Two-mode Dicke model of 20 + 2 qubits

Qubits with Pauli matrices X, Y, Z form groups of N = 20 and 2, and Σₛ sums over group s. They couple to two untruncated modes through q = a + a†, q′ = b + b† and yₛ = ΣₛXᵢ/√Nₛ. In units of a's quantum,
H = a†a + 4b†b + 0.25Σ₁Zᵢ + 0.5Σ₂Zᵢ + 0.2qy₁ + 0.5qy₂ − 0.25q′y₁ + 0.2q′y₂.
Enclose the ground energy E over all spin sectors, and ⟨q²⟩.

Bounds are rounded outwards (lower ones down, upper ones up), and product states' energies are rounded up. Gaps come from the printed numbers.

With |A|² = A†A, a†a = |a − a†|²/4 + q²/4 − 1/2, so the commuting coordinates x = (q, q′, y₁, y₂) have the potential xᵀKx/4, with K = [1, 0, 0.4, 1; 0, 4, −0.5, 0.4; 0.4, −0.5, 0, 0; 1, 0.4, 0, 0]. The qubits' splittings are Δ = 0.5, 1. If each group were an oscillator (Holstein–Primakoff), the squared frequencies would be the eigenvalues of diag(1, 4, 0.5, 1)(K + diag(0, 0, 0.5, 1)), so z⁴ − 18.25z³ + 35.28z² − 4.84z − 1.0688 = 0 and z ≈ −0.116, 0.285, 2.01, 16.1. A negative root means that ⟨X⟩ = 0 is unstable at large N, so there is no estimate. A product state with ⟨X⟩ = 0.27, 0.725, and each mode in its best Gaussian state, gives E ≤ −6.074. Ritz's method on 19488 permutation-symmetric states about ⟨X⟩ = 0 gives E ≤ −6.260, a gain of C ≈ 0.186.

From below, subtract |A|²/4 for one operator A on each mode and each qubit, as if the ground state were a Gaussian in x.
For a: A = (a − a†) + 0.858q − 0.001q′ + 0.367y₁ + 0.664y₂. Its commutator leaves (0.858 − 1)/2 = −0.071.
For b: A = 2(b − b†) − 0.002q + 1.997q′ − 0.224y₁ + 0.166y₂. Its commutator leaves (3.994 − 4)/2 = −0.003.
For a qubit of group 1: A = −icY + 0.725(X − y₁/√20) + (0.249q − 0.076q′ + 0.567y₁ − 0.129y₂)/√20. Its own X has the weight 0.725 + (0.567 − 0.725)/20 = 0.7171, so c = 0.5/0.7171 ≈ 0.69725 makes the commutator supply 0.25Z. In the sum over the group, Σ(X − y/√N)² = N − y² and its cross terms cancel, so the group costs 20(c² + 0.725²)/4 ≤ 5.059.
For a qubit of group 2: A = −icY + 1.248(X − y₂/√2) + (0.447q + 0.056q′ − 0.128y₁ + 1.033y₂)/√2. Its own X has the weight 1.248 + (1.033 − 1.248)/2 = 1.1405, so c = 1/1.1405 ≈ 0.87681, and the cost is 2(c² + 1.248²)/4 ≤ 1.164.
Let W's rows be the linear forms in x that end each A. What is left of K is
K + diag(0, 0, 0.725², 1.248²) − WᵀW = [0.002022, −0.001256, 0.000699, 0.00099; −0.001256, 0.003078, −0.002045, 0.00151; 0.000699, −0.002045, 0.002887, −0.001137; 0.00099, 0.00151, −0.001137, 0.005322].
That is positive semidefinite, with the nonzero pivots 0.0020, 0.0023, 0.0015, 0.0029, so E ≥ −0.071 − 0.003 − 5.059 − 1.164 = −6.297.

With more digits, and with parts of W left out:
restriction | lower bound | gap/C | time
no x in the modes' A (adiabatic) | −8.575 | 12 | 10 ms
W diagonal | −7.313 | 5.7 | 9 ms
no q or q′ in the qubits' A | −6.410 | 0.81 | 9 ms
no y in the modes' A | −6.636 | 2.0 | 9 ms
no restriction | −6.293 | 0.18 | 9 ms

Re-optimized squares give H + 0.05q² ≥ −6.173 and H − 0.05q² ≥ −6.521. Subtracting E ≤ −6.26 and dividing shows 1.74 ≤ ⟨q²⟩ ≤ 5.22 in the ground state, where a's vacuum has 1.

With one thing changed, and C taken afresh in each row:
change | product state's ⟨X⟩ | its energy | oscillator estimate | E | gap/C
mode–qubit couplings × 0.25 | 0, 0 | −6.000000 | −6.011103 | [−6.011047, −6.011027] | 0.0018
× 0.5 | 0, 0 | −6.00000 | −6.04815 | [−6.04693, −6.04654] | 0.0084
× 0.75 | 0, 0 | −6.0000 | −6.1330 | [−6.1202, −6.1167] | 0.030
× 1.5 | 0.786, 0.973 | −7.880 | unstable | [−8.024, −7.921] | 2.5
× 2 | 0.93, 0.993 | −11.944 | unstable | [−12.033, −11.962] | 3.9
each N × 4 | 0.27, 0.725 | −24.296 | unstable | [−24.530, −24.435] | 0.68
each N × 20 | 0.27, 0.725 | −121.482 | unstable | [−121.719, −121.595] | 1.1